Order of two Bloch levels at k = (1, 0, 0) in a body-centred orthorhombic lattice with space group Imma

A particle in the infinite continuum has H = −∇² + V, with

V = 2.5 C₁ − 2 C₂
C₁ = cos x cos z
C₂ = sin y sin z

The coordinates are the phases bᵢ·r of the conventional cell's reciprocal basis, so ∇² = ∂x² + 1.5∂y² + 2∂z², with energies in units of ħ²b₁²/2m. Reciprocal vectors G = (h, j, l) have integer entries with h + j + l even, and |G|² = h² + 1.5j² + 2l².

At Bloch vector k = (1, 0, 0), sector A is even under (x, y, z) → (−x, −y, −z), (x, −y, −z) and (x, −y + π, z). Sector B is even under (x, y + π, −z), and odd under (−x, y, z) and (−x, −y + π, z). Bound their lowest levels, E_A and E_B, and Δ = E_B − E_A.

Bounds are rounded outwards (lower ones down, upper ones up). Percentages, and bounds on Δ for this V, come from the printed numbers.

Term by term V ≥ −(2.5×1 + 2×1) = −4.5, and subdividing the cell proves V ≥ v = −3.21.

Sector A has symmetrized waves of kinetic energy 1, 2, 4.5, …, of which six are needed.

function | kinetic energy t | mean square
f₁ = cos x | 1 | 1/2
f₂ = cos z | 2 | 1/2
f₃ = cos x sin y sin z | 4.5 | 1/8
f₄ = cos 2x cos z | 6 | 1/4
f₅ = cos x cos 2z | 9 | 1/4
f₆ = sin y sin 2z | 9.5 | 1/4

C₁f₁ = (1/2) f₂ + (1/2) f₄
C₂f₁ = f₃
Vf₁ = 1.25 f₂ − 2 f₃ + 1.25 f₄
C₁f₂ = (1/2) f₁ + (1/2) f₅
C₂f₂ = (1/2) f₆
Vf₂ = 1.25 f₁ + 1.25 f₅ − f₆

So f₁ has energy θ = 1, and squared couplings (after normalization) w₂ = 1.25² = 1.5625, w₃ = 2²/4 = 1 and w₄ = 1.25²/2 = 0.78125. Orthogonal to f₁ and f₂, H ≥ t + v ≥ 4.5 − 3.21 = 1.29. So E = −0.49 is a lower bound if the Schur complement of H − E on f₁ and f₂ is nonnegative. Each other function lowers that by at most the product of its couplings over t + v − E, which leaves 1/2 × [[a, b], [b, c]], with
a = 1.49 − 1/1.78 − 0.78125/3.28 ≥ 0.69
c = 2.49 − 0.78125/6.28 − 0.5/6.78 ≥ 2.291
b = 1.25
As a > 0 and ac ≥ b², E_A ≥ −0.49. From above, f₁ + u f₂ has energy (1 + 2.5 u + 2 u²)/(1 + u²), and u = −0.68 gives E_A ≤ 0.16.

Sector B starts at t = 1, 4.5, 6, …, of which seven are needed.

function | t | mean square
g₁ = sin x | 1 | 1/2
g₂ = sin x sin y sin z | 4.5 | 1/8
g₃ = sin 2x cos z | 6 | 1/4
g₄ = sin x cos 2y | 7 | 1/4
g₅ = sin x cos 2z | 9 | 1/4
g₆ = sin 2x sin y sin 2z | 13.5 | 1/8
g₇ = sin x cos 2y cos 2z | 15 | 1/8

C₁g₁ = (1/2) g₃
C₂g₁ = g₂
Vg₁ = −2 g₂ + 1.25 g₃
C₁g₂ = (1/4) g₆
C₂g₂ = (1/4) g₁ − (1/4) g₄ − (1/4) g₅ + (1/4) g₇
Vg₂ = −0.5 g₁ + 0.5 g₄ + 0.5 g₅ + 0.625 g₆ − 0.5 g₇

Here θ = 1, and w₂ = 2²/4 = 1 and w₃ = 1.25²/2 = 0.78125. Keeping g₁ and g₂, with E = 0.4 below 6 − 3.21:
a = 0.6 − 0.78125/2.39 ≥ 0.273
c = 1.025 − 0.125/3.39 − 0.125/5.39 − (25/256)/9.89 − 0.0625/11.39 ≥ 0.949
b = −0.5
As a > 0 and ac ≥ b², E_B ≥ 0.4. From above, g₁ + u g₂ has energy (1 − u + 1.125 u²)/(1 + 0.25 u²), and u = 0.53 gives E_B ≤ 0.74.

So far 0.24 ≤ Δ ≤ 1.23, which already puts A lower. Now let P project on a sector's n functions of least kinetic energy, listed above or not. Ritz's upper bound ignores the rest. Schur's lower bound keeps the couplings to them, but lowers V to −3.21 among them. Aronszajn's lowers W = V + 3.21 ≥ 0 to WP(PWP)⁻¹PW, and also bounds the second level, which Temple's inequality needs.

sector | n | Ritz (upper) | Schur | Aronszajn | Temple | (upper − best lower)/splitting | time
A | 1 | 1.00 | −1.87 | −1.39 | no bound | 327% | 4 ms
A | 3 | 0.00 | −0.25 | −0.22 | −0.44 | 30% | 4 ms
A | 8 | −0.113 | −0.163 | −0.157 | −0.240 | 6.0% | 4 ms
A | 18 | −0.14620 | −0.14674 | −0.14671 | −0.14973 | 0.070% | 4 ms
A | 40 | −0.1466507 | −0.1466521 | −0.1466520 | −0.1466668 | 0.00018% | 6 ms
B | 1 | 1.00 | −0.04 | 0.14 | −0.95 | 118% | 4 ms
B | 3 | 0.600 | 0.574 | 0.576 | 0.548 | 3.3% | 3 ms
B | 7 | 0.5912 | 0.5812 | 0.5817 | 0.5648 | 1.3% | 3 ms
B | 16 | 0.583615 | 0.583589 | 0.583589 | 0.583450 | 0.0036% | 4 ms
B | 36 | 0.58359200 | 0.58359194 | 0.58359194 | 0.58359151 | 8.2×10⁻⁶% | 5 ms

Hence 0.73024264 ≤ Δ ≤ 0.73024400, and A is lower. Among all the levels at this k (uncertified), E_A is band 1 and E_B is band 3.

First-order perturbation theory gives Δ = 0, missing the splitting. Second order gives 1 − 1.5625/1 − 1/3.5 − 0.78125/5 ≈ −1.004 for A, which is provably too low, by about 117% of |Δ|. For B it gives 1 − 1/3.5 − 0.78125/5 ≈ 0.558, which is provably too low, by about 3.5% of |Δ|.

By Hellmann–Feynman, ⟨C⟩ is a level's slope in that term's amplitude. Every term has mean 0 in f₁ and g₁. The means in the converged states are uncertified, and the last column is proved.

term | mean in state A | in state B | Δ without the term
C₁ | −0.53 | −0.11 | [−0.000001, 0.000001]
C₂ | 0.17 | 0.25 | [0.818, 0.819]